From DQ towards DQG, one inequality at a time: hydroxyketene (HOCHCO) with C2–O2 at 2.3 Å, (8e, 7o)

The model geometry is planar Cs, with these bond lengths in Å: C1–O1 1.17; C1–C2 1.30; C2–O2 1.37; C2–H1 1.09; O2–H2 0.96. Angles: O1–C1–C2 180°, O2–C2–C1 129°, H1–C2–C1 118°, H2–O2–C2 109°. Dihedral: H2–O2–C2–C1 0°. From there C2–O2 is set to 2.3 Å, the pieces moving rigidly. H is the Coulomb Hamiltonian of 8 electrons in the 7 natural orbitals of a ¹A′ CASSCF/def2-SVP solution, with 11 inner orbitals (10 a′, 1 a″) kept full. This finite model is defined by its integrals in double precision, and its lower bounds say nothing about the continuum.

Orbitals (Cs labels; main atomic weights):
1 (a″): π(C1–O1); O1 2p 55%, C1 2p 37%
2 (a″): mixed π; C2 2p 57%, O1 2p 31%
3 (a′): in-plane π(C1–O1); O1 2p 63%, C1 2p 33%
4 (a′): σ(C2–O2); O2 2p 55%, C2 2p 32%
5 (a′): σ*(C2–O2); O2 2p 45%, C2 2p 34%
6 (a″): π*(C1–O1, C1–C2); C1 2p 51%, C2 2p 34%
7 (a′): in-plane π*(C1–O1); C1 2p 59%, O1 2p 25%

The determinant Φ with occupations |2222000⟩ lies at −226.1802 hartree. E is H's lowest singlet eigenvalue, in millihartree (mEh) from there, and −E will be called the correlation energy. Starting from the DQ lower bound, how much does each short violated inequality of type G buy?

Energy bounds are rounded outwards (lower ones down, upper ones up). The gaps and percentages that follow come from the printed numbers.

⟨H⟩ is linear in the one- and two-electron density matrices (the moments), so its minimum under conditions that every state obeys is a lower bound, here certified in interval arithmetic. The minimizing moments are called the optimum. With annihilators a, occupations n = a†a and their total N, ⟨B†B⟩ ≥ 0 for any linear combination B of monomials aa (D), a†a† (Q) or a†a (G). The moments are spin-invariant, and obey the sum rules ⟨X(N − 8)⟩ = ⟨XS_z⟩ = 0 for X = 1 or a†a.

Full CI (254 ¹A′ functions) gives a state Ψ with the leading weights |2222000⟩ 0.752, |2220200⟩ 0.176, |2022020⟩ 0.013, |2202002⟩ 0.011, |1212011⟩ 0.0078, |2121110⟩ 0.0047 and occupations 1.981, 1.948, 1.939, 1.611, 0.394, 0.070, 0.057. Ψ proves E ≤ −186.0 and is numerically exact, so a lower bound's gap to that is its own slack. DQ gives E ≥ −896.9, a gap of 382% of the correlation energy, and DQG gives E ≥ −208.5 (12%, in 0.09 s). Each step below finds a few monomials that expose a violation in the last optimum, imposes the condition on all their combinations (a small block of its matrix), and minimizes again. Progress is given as a share of the way from DQ to DQG. Moments are uncertified, and those of the DQ optimum include the occupations 1.407, 1.193, 1.601, 1.074, 1.080, 0.768, 0.878.

Step 1. The optimum violates G on orbitals 1 [π(C1–O1)], 4 [σ(C2–O2)], 5 [σ*(C2–O2)] and 6 [π*(C1–O1, C1–C2)]. Take B₁ = a†₆↑a₄↓ and B₂ = a†₁↑a₅↓.
rounded mean of | Ψ | DQ
B₁†B₁ = n₄↓(1−n₆↑) = n₄↓ − n₄↓n₆↑ | 0.779 | 0.183
B₂†B₂ = (1−n₁↑)n₅↓ = n₅↓ − n₁↑n₅↓ | 0.002 | −0.020
B₁†B₂ = a†₄↓a₆↑a†₁↑a₅↓ = a†₁↑a†₄↓a₆↑a₅↓ | −0.007 | 0.271
The last column's −0.020 for B₂ is already impossible, and the cross term makes it worse. For B = B₁ − B₂, ⟨B†B⟩ = 0.183 − 0.020 − 2×0.271 = −0.379, against 0.795 in Ψ. Then E ≥ −893.2, up by 3.7, and 0.5% of the way.

Step 2. The optimum violates G on orbitals 3 [in-plane π(C1–O1)], 4 [σ(C2–O2)], 5 [σ*(C2–O2)] and 7 [in-plane π*(C1–O1)]. Take B₁ = a†₇↑a₄↓ and B₂ = a†₃↑a₅↓.
rounded mean of | Ψ | after step 1
B₁†B₁ = n₄↓(1−n₇↑) = n₄↓ − n₄↓n₇↑ | 0.783 | 0.167
B₂†B₂ = (1−n₃↑)n₅↓ = n₅↓ − n₃↑n₅↓ | 0.008 | 0.032
B₁†B₂ = a†₄↓a₇↑a†₃↑a₅↓ = a†₃↑a†₄↓a₇↑a₅↓ | −0.015 | 0.276
In the last column the cross term's size exceeds the Cauchy–Schwarz limit √(0.167×0.032) = 0.073. For B = B₁ − B₂, ⟨B†B⟩ = 0.167 + 0.032 − 2×0.276 = −0.353, against 0.821 in Ψ. Then E ≥ −888.5, up by 4.7, and 1.2% of the way.

Step 3. The optimum violates G on orbitals 2 [mixed π], 3 [in-plane π(C1–O1)] and 6 [π*(C1–O1, C1–C2)]. Take B₁ = a†₃↑a₆↓ and B₂ = a†₃↑a₂↓.
rounded mean of | Ψ | after step 2
B₁†B₁ = (1−n₃↑)n₆↓ = n₆↓ − n₃↑n₆↓ | 0.006 | 0.045
B₂†B₂ = n₂↓(1−n₃↑) = n₂↓ − n₂↓n₃↑ | 0.028 | −0.004
B₁†B₂ = (1 − n₃↑)a†₆↓a₂↓ | −0.002 | −0.159
The last column's −0.004 for B₂ is already impossible, and the cross term makes it worse. For B = B₁ + B₂, ⟨B†B⟩ = 0.045 − 0.004 − 2×0.159 = −0.277, against 0.030 in Ψ. Then E ≥ −885.5, up by 3.0, and 1.7% of the way.

Step 4. The optimum violates G on orbitals 4 [σ(C2–O2)], 5 [σ*(C2–O2)] and 7 [in-plane π*(C1–O1)]. Take B₁ = a†₅↑a₇↓ and B₂ = a†₄↑a₇↓.
rounded mean of | Ψ | after step 3
B₁†B₁ = (1−n₅↑)n₇↓ = n₇↓ − n₅↑n₇↓ | 0.019 | 0.073
B₂†B₂ = (1−n₄↑)n₇↓ = n₇↓ − n₄↑n₇↓ | 0.006 | 0.028
B₁†B₂ = −n₇↓a†₄↑a₅↑ | 0.001 | 0.155
In the last column the cross term's size exceeds the Cauchy–Schwarz limit √(0.073×0.028) = 0.045. For B = B₁ − B₂, ⟨B†B⟩ = 0.073 + 0.028 − 2×0.155 = −0.209, against 0.023 in Ψ. Then E ≥ −883.9, up by 1.6, and 1.9% of the way.

Step 5. The optimum violates G on orbitals 4 [σ(C2–O2)], 5 [σ*(C2–O2)] and 6 [π*(C1–O1, C1–C2)]. Take B₁ = a†₄↑a₆↓ and B₂ = a†₅↑a₆↓.
rounded mean of | Ψ | after step 4
B₁†B₁ = (1−n₄↑)n₆↓ = n₆↓ − n₄↑n₆↓ | 0.008 | 0.081
B₂†B₂ = (1−n₅↑)n₆↓ = n₆↓ − n₅↑n₆↓ | 0.025 | 0.050
B₁†B₂ = −n₆↓a†₅↑a₄↑ | 0.000 | 0.234
In the last column the cross term's size exceeds the Cauchy–Schwarz limit √(0.081×0.050) = 0.064. For B = B₁ − B₂, ⟨B†B⟩ = 0.081 + 0.050 − 2×0.234 = −0.337, against 0.033 in Ψ. Then E ≥ −875.9, up by 8.0, and 3.1% of the way.

Step 6. The optimum violates G on orbitals 2 [mixed π], 5 [σ*(C2–O2)] and 6 [π*(C1–O1, C1–C2)]. Take B₁ = a†₆↑a₅↓ and B₂ = a†₂↑a₅↓.
rounded mean of | Ψ | after step 5
B₁†B₁ = n₅↓(1−n₆↑) = n₅↓ − n₅↓n₆↑ | 0.187 | 0.304
B₂†B₂ = (1−n₂↑)n₅↓ = n₅↓ − n₂↑n₅↓ | 0.006 | 0.050
B₁†B₂ = −n₅↓a†₂↑a₆↑ | 0.002 | 0.281
In the last column the cross term's size exceeds the Cauchy–Schwarz limit √(0.304×0.050) = 0.123. For B = B₁ − B₂, ⟨B†B⟩ = 0.304 + 0.050 − 2×0.281 = −0.208, against 0.189 in Ψ. Then E ≥ −875.2, up by 0.7, and 3.2% of the way.

Step 7. The optimum violates G on orbitals 3 [in-plane π(C1–O1)], 4 [σ(C2–O2)], 5 [σ*(C2–O2)] and 7 [in-plane π*(C1–O1)]. Take B₁ = a†₇↑a₅↓ and B₂ = a†₃↑a₄↓.
rounded mean of | Ψ | after step 6
B₁†B₁ = n₅↓(1−n₇↑) = n₅↓ − n₅↓n₇↑ | 0.188 | 0.194
B₂†B₂ = (1−n₃↑)n₄↓ = n₄↓ − n₃↑n₄↓ | 0.023 | −0.005
B₁†B₂ = a†₅↓a₇↑a†₃↑a₄↓ = a†₃↑a†₅↓a₇↑a₄↓ | −0.009 | 0.188
The last column's −0.005 for B₂ is already impossible, and the cross term makes it worse. For B = B₁ − B₂, ⟨B†B⟩ = 0.194 − 0.005 − 2×0.188 = −0.187, against 0.229 in Ψ. Then E ≥ −871.0, up by 4.2, and 3.8% of the way.

Step 8. The optimum violates G on orbitals 1 [π(C1–O1)], 2 [mixed π], 4 [σ(C2–O2)], 5 [σ*(C2–O2)], 6 [π*(C1–O1, C1–C2)] and 7 [in-plane π*(C1–O1)]. Take B₁ = a†₇↑a₂↓, B₂ = a†₄↑a₁↓ and B₃ = a†₅↑a₆↓.
rounded mean of | Ψ | after step 7
B₁†B₁ = n₂↓(1−n₇↑) = n₂↓ − n₂↓n₇↑ | 0.948 | 0.460
B₂†B₂ = n₁↓(1−n₄↑) = n₁↓ − n₁↓n₄↑ | 0.193 | 0.158
B₃†B₃ = (1−n₅↑)n₆↓ = n₆↓ − n₅↑n₆↓ | 0.025 | 0.142
B₁†B₂ = a†₂↓a₇↑a†₄↑a₁↓ = −a†₂↓a†₄↑a₇↑a₁↓ | −0.001 | −0.119
B₁†B₃ = a†₂↓a₇↑a†₅↑a₆↓ = −a†₂↓a†₅↑a₇↑a₆↓ | 0.007 | 0.298
B₂†B₃ = a†₁↓a₄↑a†₅↑a₆↓ = a†₁↓a†₅↑a₆↓a₄↑ | −0.002 | 0.186
For B = B₁ + B₂ − B₃, the last column gives ⟨B†B⟩ = 0.460 + 0.158 + 0.142 − 2×0.119 − 2×0.298 − 2×0.186 = −0.446, against 1.154 in Ψ. Then E ≥ −864.9, up by 6.1, and 4.6% of the way.

Step 9. The optimum violates G on orbitals 1 [π(C1–O1)], 4 [σ(C2–O2)] and 6 [π*(C1–O1, C1–C2)]. Take B₁ = a†₆↑a₄↓ and B₂ = a†₁↑a₄↓.
rounded mean of | Ψ | after step 8
B₁†B₁ = n₄↓(1−n₆↑) = n₄↓ − n₄↓n₆↑ | 0.779 | 0.313
B₂†B₂ = (1−n₁↑)n₄↓ = n₄↓ − n₁↑n₄↓ | 0.008 | −0.009
B₁†B₂ = −n₄↓a†₁↑a₆↑ | 0.000 | −0.242
The last column's −0.009 for B₂ is already impossible, and the cross term makes it worse. For B = B₁ + B₂, ⟨B†B⟩ = 0.313 − 0.009 − 2×0.242 = −0.180, against 0.787 in Ψ. Then E ≥ −863.0, up by 1.9, and 4.9% of the way.

Step 10. The optimum violates G on orbitals 1 [π(C1–O1)], 2 [mixed π], 4 [σ(C2–O2)], 5 [σ*(C2–O2)] and 6 [π*(C1–O1, C1–C2)]. Take B₁ = a†₆↑a₄↓, B₂ = a†₂↑a₄↓ and B₃ = a†₁↑a₅↓.
rounded mean of | Ψ | after step 9
B₁†B₁ = n₄↓(1−n₆↑) = n₄↓ − n₄↓n₆↑ | 0.779 | 0.306
B₂†B₂ = (1−n₂↑)n₄↓ = n₄↓ − n₂↑n₄↓ | 0.018 | 0.191
B₃†B₃ = (1−n₁↑)n₅↓ = n₅↓ − n₁↑n₅↓ | 0.002 | 0.067
B₁†B₂ = −n₄↓a†₂↑a₆↑ | −0.001 | 0.251
B₁†B₃ = a†₄↓a₆↑a†₁↑a₅↓ = a†₁↑a†₄↓a₆↑a₅↓ | −0.007 | 0.143
B₂†B₃ = a†₄↓a₂↑a†₁↑a₅↓ = −a†₁↑a†₄↓a₅↓a₂↑ | 0.000 | −0.115
For B = B₁ − B₂ − B₃, the last column gives ⟨B†B⟩ = 0.306 + 0.191 + 0.067 − 2×0.251 − 2×0.143 − 2×0.115 = −0.454, against 0.815 in Ψ. Then E ≥ −857.7, up by 5.3, and 5.7% of the way.

Some later steps, taken in the same way:
step | type | the block's lowest eigenvalue | E ≥ | of the way | gap over −E
15 | G | −0.086 | −846.7 | 7.3% | 355%
20 | G | −0.050 | −830.6 | 9.6% | 347%
30 | G | −0.039 | −824.8 | 10% | 343%
40 | G | −0.019 | −818.4 | 11% | 340%

At step 10, withdrawing the block of step 1, 2, 3, 4, 5, 6, 7, 8, 9 or 10 would cost under 0.1, 8.5, 3.5, 9.9, 6.5, under 0.1, 7.7, 4.5, 0.7 or 5.3 mEh. After step 40, the whole matrix still has an eigenvalue of −1.5 in G.